Temple and Schur bounds for Cu₂Ni₂ as a triangle with a dangling site

Sites 1, 2 are Cu²⁺ (s = 1/2); sites 3, 4 are Ni²⁺ (s = 1). H = Σ J Sᵢ·Sⱼ over 4 bonds (model values, cm⁻¹):
J = 20 on 1–2, 1–3, 2–3
J = −4 on 3–4
Bound E(S), the lowest energy of total spin S, and find the ground state's spin.

Bounds are rounded outwards (lower ones down, upper ones up), and the squared elements w and the terms of Schur's sum are rounded up. Errors and differences come from the printed numbers.

With S(…) summing spins, H is H₀ = 20 S₁·S₃ + 20 S(1,3)·S₂ − 4 S(1,2,3)·S₄ plus V = 4 S₁·S₄ + 4 S₂·S₄. If S(1,3) and S(1,2,3) have spins a and b, H₀ has Kambe's levels ε = 12 b(b+1) − 2 S(S+1) − 31. Piece by piece,
  4 S₄·S(1,2) ≥ −4×1×(1 + 1) = −8
So V ≥ −8.

By Weyl, a sector's nth level is at least its nth ε − 8; ρ is this bound for n = 2. Its first Kambe state has ⟨H⟩ = η ≥ E, where each bond of V adds J × projection factors × the dot product of the groups it joins. V's squared elements w to other states follow from 6j symbols, and only nonzero ones are listed. Temple gives E ≥ η − Σw/(ρ − η) if η < ρ. The Schur complement gives E ≥ L if L < ρ and Σ w/(ε − 8 − L) ≤ η − L.

S = 1, 4 multiplets: (a, b) = (1/2, 0) at ε = −35, (1/2, 1) at −11, (3/2, 1) at −11, (3/2, 2) at 37.
  η = −35 + 0 + 0 = −35, and ρ = −19.
  To (1/2, 1) at −11: w = (4 + 3×4)²×1/18 < 14.223
  To (3/2, 1) at −11: w = 4²×4/9 < 7.1112
  Temple: E ≥ −35 − 21.3342/16 ≥ −36.334.
  Schur: L = −36.238 works, as 14.223/17.238 + 7.1112/17.238 ≤ 0.8251 + 0.41254 = 1.23764 ≤ 1.238.

S = 2, 3 multiplets: (a, b) = (1/2, 1) at ε = −19, (3/2, 1) at −19, (3/2, 2) at 29.
  η = −19 + 4×(−1/6) + 4×(1/2) = −53/3, between −17.6667 and −17.6666. The lowest ε is degenerate, so Weyl's E ≥ −27 stands.

Diagonalization certifies −35.93426 ≤ E(1) ≤ −35.93425. Errors from that upper end, relative to η − E ≈ −35 + 35.93425 = 0.93425, with Schur and Ritz keeping the lowest Kambe states exactly:
  Weyl: ≥ −43 (756%)
  Temple: ≥ −36.334 (43%)
  1 state: ≥ −36.238 (33%), ≤ −35 (100%)
  3 states: ≥ −35.93438 (0.014%), ≤ −35.9303 (0.42%)
Second-order perturbation theory, −35 − 14.223/24 − 7.1112/24 ≈ −35.889, is too high by 4.8% of η − E.

For other spins Weyl gives E(0) ≥ −15 from (1/2, 1), E(3) ≥ 9 from (3/2, 2). So S = 1 is lowest, by between −27 + 35.93425 = 8.93425 and −17.6666 + 35.93426 = 18.26766 cm⁻¹.